The order of the levels of a sum of two powers

In the continuum in three dimensions, H = −∇² + V(r) (ħ = 1, mass ½), with V(r) = r² − 0.2/√r. A level's label starts with its number of radial nodes plus one. In what order do the lowest levels come, and how short a proof does each step have?

Bounds are rounded outwards (lower ones down, upper ones up), and each staircase's heights away from the curve that it bounds, sometimes with an extra margin. Gaps between levels come from the printed numbers.

At a fixed energy ε, w = √r times the radial function obeys w″ = Qw in the variable ln r, with Q = (ℓ + ½)² + r²(V − ε). By Sturm's theorem its zeros count the sector's levels below ε, and raising Q can only remove zeros. So a staircase above Q can prove that one level is below ε, and a staircase below Q that the next is above. The table lists consecutive levels from a validated integration, with the running number of states, not counting spin. It then gives the uncertified kinetic energy, the gap to the next level, between the middles of their intervals and relative to the lower one's kinetic energy, a separating ε, and the fewest steps found for the two staircases, with at most 60 each and round radii.

level | E between | states | ⟨T⟩ | gap | ε | steps
1s | 2.794 and 2.795 | 1 | 1.53 | 133% | 3.8 | 7 + 3
1p | 4.829 and 4.830 | 4 | 2.52 | 79% | 5.8 | 7 + 10
2s | 6.8208 and 6.8209 | 5 | 3.52 | 0.73% | – | none found
1d | 6.8464 and 6.8465 | 10 | 3.52 | 57% | 7.8 | 8 + 9
2p | 8.8422 and 8.8423 | 13 | 4.52 | 0.34% | – | none found
1f | 8.8574 and 8.8575 | 20 | 4.52 | 44% | 9.5 | 11 + 14
3s | 10.8353 and 10.8354 | 21 | 5.52 | 0.35% | – | none found
2d | 10.8547 and 10.8548 | 26 | 5.52 | 0.19% | – | none found
1g | 10.8654 and 10.8655 | 35 | 5.52 | – | – | –

Three of these pairs of staircases are written out below. On a step of height ±k², let a be k times its length in ln r. Then y = w′/w becomes k(y + k tanh a)/(k + y tanh a) for +k², and k(y − k tan a)/(k + y tan a) for −k². A finite first step starts w at y = k, and the last step adds a zero if it's entered with y < −k. A wall is an infinitely high step, which starts w at zero or ends the count. Each row gives the radius where a step ends, its height (proved in interval arithmetic), a, the new y and the zeros so far. The proof itself uses unrounded a and y.

For 1p < 5.8, Q = 2.25 − 0.2r^(3/2) − 5.8r² + r⁴, and a staircase above Q must give at least one zero:
r | height | a | y | zeros
0.68 | 2.26 | – | 1.503 | 0
0.99 | −0.33 | 0.2158 | 0.8753 | 0
1.3 | −2.67 | 0.4451 | 0.07630 | 0
2.05 | −4.99 | 1.017 | −3.354 | 0
2.4 | 1.28 | 0.1783 | −6.617 | 0
3 | 30.02 | 1.223 | 134.2 | 1
∞ | wall | – | – | 1

For 2s > 5.8, Q = 0.25 − 0.2r^(3/2) − 5.8r² + r⁴, and a staircase below Q must give at most one zero:
r | height | a | y | zeros
0.125 | 0.15 | – | 0.3873 | 0
0.255 | −0.15 | 0.2761 | 0.2163 | 0
0.38 | −0.62 | 0.3141 | −0.03628 | 0
0.53 | −1.38 | 0.3908 | −0.5270 | 0
0.69 | −2.4 | 0.4087 | −1.405 | 0
0.91 | −4.05 | 0.5570 | −4.702 | 0
2.25 | −8.61 | 2.656 | −1.710 | 1
2.65 | −4.16 | 0.3337 | −3.407 | 1
3.1 | 7.97 | 0.4428 | −4.483 | 1
∞ | 35.77 | – | k ≈ 5.981 | 1

For 1d < 7.8, Q = 6.25 − 0.2r^(3/2) − 7.8r² + r⁴, and a staircase above Q must give at least one zero:
r | height | a | y | zeros
0.82 | 6.26 | – | 2.502 | 0
1.1 | 1.31 | 0.3362 | 1.682 | 0
1.35 | −1.95 | 0.2860 | 0.9386 | 0
1.6 | −4.95 | 0.3780 | 0.04722 | 0
2.3 | −7.56 | 0.9978 | −4.105 | 0
2.7 | 1.65 | 0.2060 | −10.96 | 0
3.5 | 59.46 | 2.001 | 9.523 | 1
∞ | wall | – | – | 1

For 2p > 7.8, Q = 2.25 − 0.2r^(3/2) − 7.8r² + r⁴, and a staircase below Q must give at most one zero:
r | height | a | y | zeros
0.44 | 0.7 | – | 0.8367 | 0
0.63 | −0.8 | 0.3211 | 0.4113 | 0
0.8 | −2.5 | 0.3777 | −0.1959 | 0
0.97 | −4.4 | 0.4042 | −1.139 | 0
1.2 | −7.2 | 0.5710 | −3.934 | 0
2.5 | −13.6 | 2.707 | −1.485 | 1
2.85 | −8.3 | 0.3775 | −3.303 | 1
3.3 | 3.9 | 0.2895 | −5.193 | 1
∞ | 34.6 | – | k ≈ 5.882 | 1

For 1f < 9.5, Q = 12.25 − 0.2r^(3/2) − 9.5r² + r⁴, and a staircase above Q must give at least one zero:
r | height | a | y | zeros
0.98 | 12.3 | – | 3.507 | 0
1.25 | 3.9 | 0.4806 | 2.448 | 0
1.45 | −0.4 | 0.09387 | 1.750 | 0
1.65 | −3.6 | 0.2452 | 1.036 | 0
1.9 | −6.6 | 0.3624 | 0.05400 | 0
2.45 | −9.5 | 0.7836 | −2.965 | 0
2.65 | −6 | 0.1922 | −4.503 | 0
2.9 | 2.1 | 0.1306 | −7.235 | 0
3.2 | 18.7 | 0.4257 | −16.77 | 0
3.9 | 97.6 | 1.954 | 11.54 | 1
∞ | wall | – | – | 1

For 3s > 9.5, Q = 0.25 − 0.2r^(3/2) − 9.5r² + r⁴, and a staircase below Q must give at most two zeros:
r | height | a | y | zeros
0.12 | 0.1 | – | 0.3162 | 0
0.235 | −0.3 | 0.3681 | 0.08585 | 0
0.31 | −0.7 | 0.2317 | −0.1089 | 0
0.4 | −1.3 | 0.2906 | −0.4632 | 0
0.5 | −2.2 | 0.3310 | −1.090 | 0
0.61 | −3.3 | 0.3612 | −2.297 | 0
0.78 | −5.3 | 0.5660 | −10.26 | 0
1.3 | −13.3 | 1.863 | 0.1797 | 1
1.55 | −17.2 | 0.7295 | −3.396 | 1
2.7 | −23 | 2.662 | −0.6575 | 2
2.95 | −16.8 | 0.3630 | −2.358 | 2
3.2 | −7.8 | 0.2272 | −3.732 | 2
3.6 | 6.6 | 0.3026 | −5.193 | 2
∞ | 43.7 | – | k ≈ 6.611 | 2